Consistent marginals for the spin-3/2 XXZ chain with single-ion anisotropy

Each site n ∈ ℤ has a spin Sₙ of length 3/2 (ħ = 1), and

H = Σₙ [SˣₙSˣₙ₊₁ + SʸₙSʸₙ₊₁ + 0.5 SᶻₙSᶻₙ₊₁ + (Sᶻₙ)²].

Bound the ground-state energy per site, e, by requiring a cluster's density matrix to look translation invariant.

Gaps and percentages come from the printed, rounded numbers.

On S₁S₂S₃, sharing each term equally among its copies gives

K = (1/2) (Sˣ₁Sˣ₂ + Sʸ₁Sʸ₂ + Sˣ₂Sˣ₃ + Sʸ₂Sʸ₃) + (1/4) (Sᶻ₁Sᶻ₂ + Sᶻ₂Sᶻ₃) + (1/3) [(Sᶻ₁)² + (Sᶻ₂)² + (Sᶻ₃)²],

whose translates add up to H. The lowest sectors of K begin at −2.1158 for total Sᶻ = ±½ (12 states), −1.613 for ±3/2 (10) and −0.574 for ±5/2 (6). So e ≥ −2.1158 (bounds are verified and rounded outwards). Averaged over translations, the true state has the same reduced density matrix (marginal) on S₁S₂ and S₂S₃, and minimizing ⟨K⟩ under that condition raises the bound to −2.0788. To see what matters, each row below requires one more operator to have the same mean on all its copies in the cluster. Each was picked for its gain and simplicity, from up to 13 tried at that step.

operator | copies' means in the previous optimal density matrix | e ≥ | part of the full gain so far
(Sᶻₙ)² | 0.48, 0.64, 0.48 | −2.0790 | 99.5%

The multipliers of these conditions add terms that cancel between translates. Rounded, they give the certificate

K′ = 0.5 (Sˣ₁Sˣ₂ + Sʸ₁Sʸ₂) + 0.5 (Sˣ₂Sˣ₃ + Sʸ₂Sʸ₃) + 0.25 Sᶻ₁Sᶻ₂ + 0.25 Sᶻ₂Sᶻ₃ + 0.1 (Sᶻ₁)² + 0.8 (Sᶻ₂)² + 0.1 (Sᶻ₃)².

The lowest sectors of K′ begin at −2.07905 for total Sᶻ = ±½, −1.760 for ±3/2 and −1.021 for ±5/2. So e ≥ −2.0791. The last row's −2.0790 uses the multipliers before rounding, and the full −2.0788 uses all the conditions, in separate certificates.

On S₁…S₄, equal shares give −2.0901, and equal marginals on S₁S₂S₃ and S₂S₃S₄ give −2.0232.

operator | copies' means in the previous optimal density matrix | e ≥ | part of the full gain so far
(Sᶻₙ)² | 0.44, 0.60, 0.60, 0.44 | −2.0551 | 52%
SˣₙSˣₙ₊₁ + SʸₙSʸₙ₊₁ | −2.56, −2.24, −2.56 | −2.0232 | 100%

Rounded, the multipliers of these conditions give

K″ = 0.2 (Sˣ₁Sˣ₂ + Sʸ₁Sʸ₂) + 0.6 (Sˣ₂Sˣ₃ + Sʸ₂Sʸ₃) + 0.2 (Sˣ₃Sˣ₄ + Sʸ₃Sʸ₄) + 0.2 Sᶻ₁Sᶻ₂ + 0.1 Sᶻ₂Sᶻ₃ + 0.2 Sᶻ₃Sᶻ₄ + 0.5 (Sᶻ₂)² + 0.5 (Sᶻ₃)².

The lowest sectors of K″ begin at −2.0248 for total Sᶻ = 0, −1.980 for ±1 and −1.830 for ±2. So e ≥ −2.0248. The last row's −2.0232 uses the multipliers before rounding, in a separate certificate.

Matrix-product states of bond dimension χ give e ≤ −1.865 (χ = 2), −1.902 (χ = 4), −1.907 (χ = 8) and −1.908 (χ = 16 to 32). The best product state found has −1.606, so the correlation energy is about 0.302. The table's three lower bounds impose no condition, equal means for the terms of H, and equal marginals. The gap from the third to −1.908 is given relative to the correlation energy.

cluster | states | no condition | terms of H | marginals | gap | time
S₁S₂ | 16 | −2.497 | −2.497 | −2.497 | 195% | 0.4 s
S₁S₂S₃ | 64 | −2.1158 | −2.0790 | −2.0788 | 57% | 0.1 s
S₁…S₄ | 256 | −2.0901 | −2.0232 | −2.0232 | 38% | 0.2 s

Hence −2.0232 ≤ e ≤ −1.908. The lower bound comes from the marginals on S₁…S₄, by a separate certificate that is not printed. On S₁…S₄, operators outside H add nothing to the digits of −2.0232.

uncertified mean | optimum on 3 spins | on 4 | trial state
SˣₙSˣₙ₊₁ + SʸₙSʸₙ₊₁ | −2.485 | −2.435 | −2.350
SᶻₙSᶻₙ₊₁ | −0.269 | −0.249 | −0.216
(Sᶻₙ)² | 0.541 | 0.536 | 0.550

The optimum has entropy 1.00 bits on S₁S₂S₃ but 1.69 on S₁S₂, a drop that no translation-invariant state can have. On S₁…S₄ the drop is 1.6 bits.

With coefficient g on O = (Sᶻₙ)², equal marginals within S₁…S₄ and freshly optimized trial states with χ ≤ 16 give:

g | e ≥ | e ≤ | product state | gap | ⟨O⟩ at the optimum | in the trial state
0.25 | −2.484 | −2.377 | −2.070 | 35% | 0.711 | 0.717
0.5 | −2.316 | −2.207 | −1.904 | 36% | 0.640 | 0.651
1 | −2.0232 | −1.908 | −1.606 | 38% | 0.536 | 0.550
1.5 | −1.775 | −1.652 | −1.347 | 40% | 0.465 | 0.477
2 | −1.556 | −1.428 | −1.116 | 41% | 0.414 | 0.425